4 fermions (3 up, 1 down) with linear attraction and Coulomb repulsion in 3D

In the 3D continuum (ħ = 1), 4 fermions (3 up, 1 down) have H = Σ pᵢ²/2 + Σ (1/(2rᵢⱼ) + rᵢⱼ), with 6 pairs. Bound the lowest energy E at zero total momentum.

Final and intermediate bounds are rounded outwards (lower ones down, upper ones up), with their coefficients rounded in the safe direction. Gaps come from the printed numbers.

1. Hall and Post's identity. At zero total momentum Σ pᵢ² = Σ (pᵢ − pⱼ)²/4, so H is 1/2 of a sum over pairs of h = −∇² + 1/r + 2r. Total spin at least 1 makes at least 3·4·2/8 + 1 = 4 of the 6 pairs triplets on average, and those are odd in r. Odd levels lie higher, so that least number is the worst case.

2. A Coulomb envelope. Positive powers of r are convex in 1/r, so they lie above their tangents, and −∇² − g/r ≥ −g²/(2ℓ + 2)² at angular momentum ℓ.
Touching at r = 1.17, h ≥ −∇² + 4.68 − 1.7378/r ≥ 4.68 − 1.7378²/4 ≥ 3.9250 for even pairs.
Touching at r = 1.7, h ≥ −∇² + 6.8 − 4.78/r ≥ 6.8 − 4.78²/16 ≥ 5.3719 for odd pairs.
So E ≥ 3.9250 + 2·5.3719 ≥ 14.668.

3. Local energies. If φu > 0 and Q = r(h − ε)(φu)/φ ≥ 0, then h ≥ ε at that angular momentum, by Barta's inequality. The polynomial u is the series solution of Q = 0, cut off and rounded down.
Even pairs are lowest at ℓ = 0.
ε = 4.2, φ = exp(−1.3r): Q = −ru″ − (2 − 2.6r)u′ + (3.6 − 5.89r + 2r²)u.
Then u = 1 + 1.8r gives Q ≥ 5.27r − 8.61r² + 3.6r³ ≥ 0, as 8.61² ≤ 4·5.27·3.6.
ε = 4.42, φ = exp(−1.9r): Q = −ru″ − (2 − 3.8r)u′ + (4.8 − 8.03r + 2r²)u.
Then u = 1 + 2.4r + 2.1r² gives Q ≥ 0.01r + 8.76r² − 12.1r³ + 4.2r⁴ ≥ 0, as 12.1² ≤ 4·8.76·4.2.
ε = 4.53, φ = exp(−2.3r): Q = −ru″ − (2 − 4.6r)u′ + (5.6 − 9.82r + 2r²)u.
Then u = 1 + 2.8r + 3.12r² + 1.72r³ gives Q ≥ 0.02r + 0.04r² + 8.329r³ − 10.66r⁴ + 3.44r⁵ ≥ 0, as 10.66² ≤ 4·8.329·3.44.
Odd pairs are lowest at ℓ = 1.
ε = 5.5, φ = r·exp(−1.5r): Q = −ru″ − (4 − 3r)u′ + (7 − 7.75r + 2r²)u.
Then u = 1 + 1.7r gives Q ≥ 0.2 + 9.25r − 11.2r² + 3.4r³ ≥ 0, as 11.2² ≤ 4·9.25·3.4.
ε = 5.70, φ = r·exp(−2r): Q = −ru″ − (4 − 4r)u′ + (9 − 9.7r + 2r²)u.
Then u = 1 + 2.25r + 1.955r² gives Q ≥ 13.41r² − 14.464r³ + 3.91r⁴ ≥ 0, as 14.464² ≤ 4·13.41·3.91.
ε = 5.85, φ = r·exp(−2.6r): Q = −ru″ − (4 − 5.2r)u′ + (11.4 − 12.61r + 2r²)u.
Then u = 1 + 2.85r + 3.47r² + 2.317r³ + 0.8750r⁴ gives Q ≥ 0.0015r² + 0.0023r³ + 5.8976r⁴ − 6.3998r⁵ + 1.75r⁶ ≥ 0, as 6.3998² ≤ 4·5.8976·1.75.
The first polynomials give E ≥ 4.2 + 2·5.5 = 15.2, and the last E ≥ 4.53 + 2·5.85 = 16.23.

4. A trial state. Fill the unit oscillator's orbitals, labelled by Cartesian quanta: (0,0,0) (1,0,0) (0,1,0) for spin up; (0,0,0) for spin down. The pair distribution follows from the form factors ⟨a|e^(ik·r)|b⟩, quoted without e^(−x/2), where x = k²/2. Each mode contributes the Laguerre polynomial Lₙ(y) on the diagonal, and the squared modulus (m!/n!)y^(n−m)[Lₘ^(n−m)(y)]² between m < n quanta, with y half the square of that component of k. The squared form factors between different orbitals average to x/3 for (0,0,0)(1,0,0), (0,0,0)(0,1,0); x²/15 for (1,0,0)(0,1,0).
Averaged over directions, the square of the diagonal form factors' sum is 16 − 16x/3 + 8x²/15.
Exchange removes the sum of all squared moduli, 3 + 8x²/15 (spin up) and 1 (spin down).
Halving the rest, Σ⟨e^(ik·rᵢⱼ)⟩ = (6 − 8x/3)e^(−x). By Fourier transformation, xʲe^(−x) adds to ⟨rˢ⟩ the Gaussian's value times (−s/2)(1 − s/2)…(j − 1 − s/2).
In Σ⟨1/rᵢⱼ⟩ the powers of x count as 1, 1/2 times √(2/π), which gives (6 − 4/3)·√(2/π) ≤ 3.7235.
In Σ⟨rᵢⱼ⟩ the powers of x count as 1, −1/2 times 2√(2/π), which gives (6 + 4/3)·2√(2/π) ≤ 11.703.
No particle can lose a quantum, so the centre of mass is in its ground state, and the relative motion has the oscillator energy 2 + 9/2 = 13/2, half of it kinetic.

5. The upper bound. Stretching that state by t gives ⟨H⟩ ≤ 13/(4t²) + 1.8618/t + 11.703t. At t = 0.89, E ≤ 16.611.

Result: 16.23 ≤ E ≤ 16.611. Relative to the trial state's kinetic energy, (13/4)/0.89² ≈ 4.10, the gaps are 47.4% (Coulomb envelope), 34.4% (first polynomial) and 9.3% (last polynomial). The pair's numerical solution, which guided each ε, would give 16.599 (uncertified).

Second case. 4 fermions (3 up, 1 down) have H = Σ pᵢ²/2 + Σ (1/rᵢⱼ + rᵢⱼ), with 6 pairs.

1. Hall and Post's identity. At zero total momentum Σ pᵢ² = Σ (pᵢ − pⱼ)²/4, so H is 1/2 of a sum over pairs of h = −∇² + 2/r + 2r. Total spin at least 1 makes at least 3·4·2/8 + 1 = 4 of the 6 pairs triplets on average, and those are odd in r.

2. A Coulomb envelope.
Touching at r = 1.32, h ≥ −∇² + 5.28 − 1.4848/r ≥ 5.28 − 1.4848²/4 ≥ 4.7288 for even pairs.
Touching at r = 1.8, h ≥ −∇² + 7.2 − 4.48/r ≥ 7.2 − 4.48²/16 = 5.9456 for odd pairs.
So E ≥ 4.7288 + 2·5.9456 = 16.62.

3. Local energies.
Even pairs are lowest at ℓ = 0.
ε = 5.0, φ = exp(−1.2r): Q = −ru″ − (2 − 2.4r)u′ + (4.4 − 6.44r + 2r²)u.
Then u = 1 + 2.2r gives Q ≥ 8.52r − 12.2r² + 4.4r³ ≥ 0, as 12.2² ≤ 4·8.52·4.4.
ε = 5.30, φ = exp(−2r): Q = −ru″ − (2 − 4r)u′ + (6 − 9.3r + 2r²)u.
Then u = 1 + 3r + 3.45r² + 1.86r³ gives Q ≥ 0.08r² + 7.395r³ − 10.40r⁴ + 3.72r⁵ ≥ 0, as 10.40² ≤ 4·7.395·3.72.
ε = 5.39, φ = exp(−2.4r): Q = −ru″ − (2 − 4.8r)u′ + (6.8 − 11.15r + 2r²)u.
Then u = 1 + 3.4r + 4.71r² + 3.44r³ + 1.36r⁴ gives Q ≥ 0.03r + 0.054r² + 0.0115r³ + 6.424r⁴ − 8.284r⁵ + 2.72r⁶ ≥ 0, as 8.284² ≤ 4·6.424·2.72.
Odd pairs are lowest at ℓ = 1.
ε = 6.1, φ = r·exp(−1.5r): Q = −ru″ − (4 − 3r)u′ + (8 − 8.35r + 2r²)u.
Then u = 1 + 2r gives Q ≥ 13.6r − 14.7r² + 4r³ ≥ 0, as 14.7² ≤ 4·13.6·4.
ε = 6.26, φ = r·exp(−1.9r): Q = −ru″ − (4 − 3.8r)u′ + (9.6 − 9.87r + 2r²)u.
Then u = 1 + 2.4r + 2.229r² gives Q ≥ 16.650r² − 17.201r³ + 4.458r⁴ ≥ 0, as 17.201² ≤ 4·16.650·4.458.
ε = 6.42, φ = r·exp(−2.5r): Q = −ru″ − (4 − 5r)u′ + (12 − 12.67r + 2r²)u.
Then u = 1 + 3r + 3.833r² + 2.684r³ + 1.067r⁴ gives Q ≥ 0.004r² + 0.02789r³ + 7.8037r⁴ − 8.1509r⁵ + 2.134r⁶ ≥ 0, as 8.1509² ≤ 4·7.8037·2.134.
The first polynomials give E ≥ 5.0 + 2·6.1 = 17.2, and the last E ≥ 5.39 + 2·6.42 = 18.23.

4. A trial state. As in the last case.

5. The upper bound. Stretching that state by t gives ⟨H⟩ ≤ 13/(4t²) + 3.7235/t + 11.703t. At t = 0.95, E ≤ 18.639.

Result: 18.23 ≤ E ≤ 18.639. Relative to the trial state's kinetic energy, (13/4)/0.95² ≈ 3.60, the gaps are 56.1% (Coulomb envelope), 40.0% (first polynomial) and 11.4% (last polynomial). The pair's numerical solution would give 18.598 (uncertified).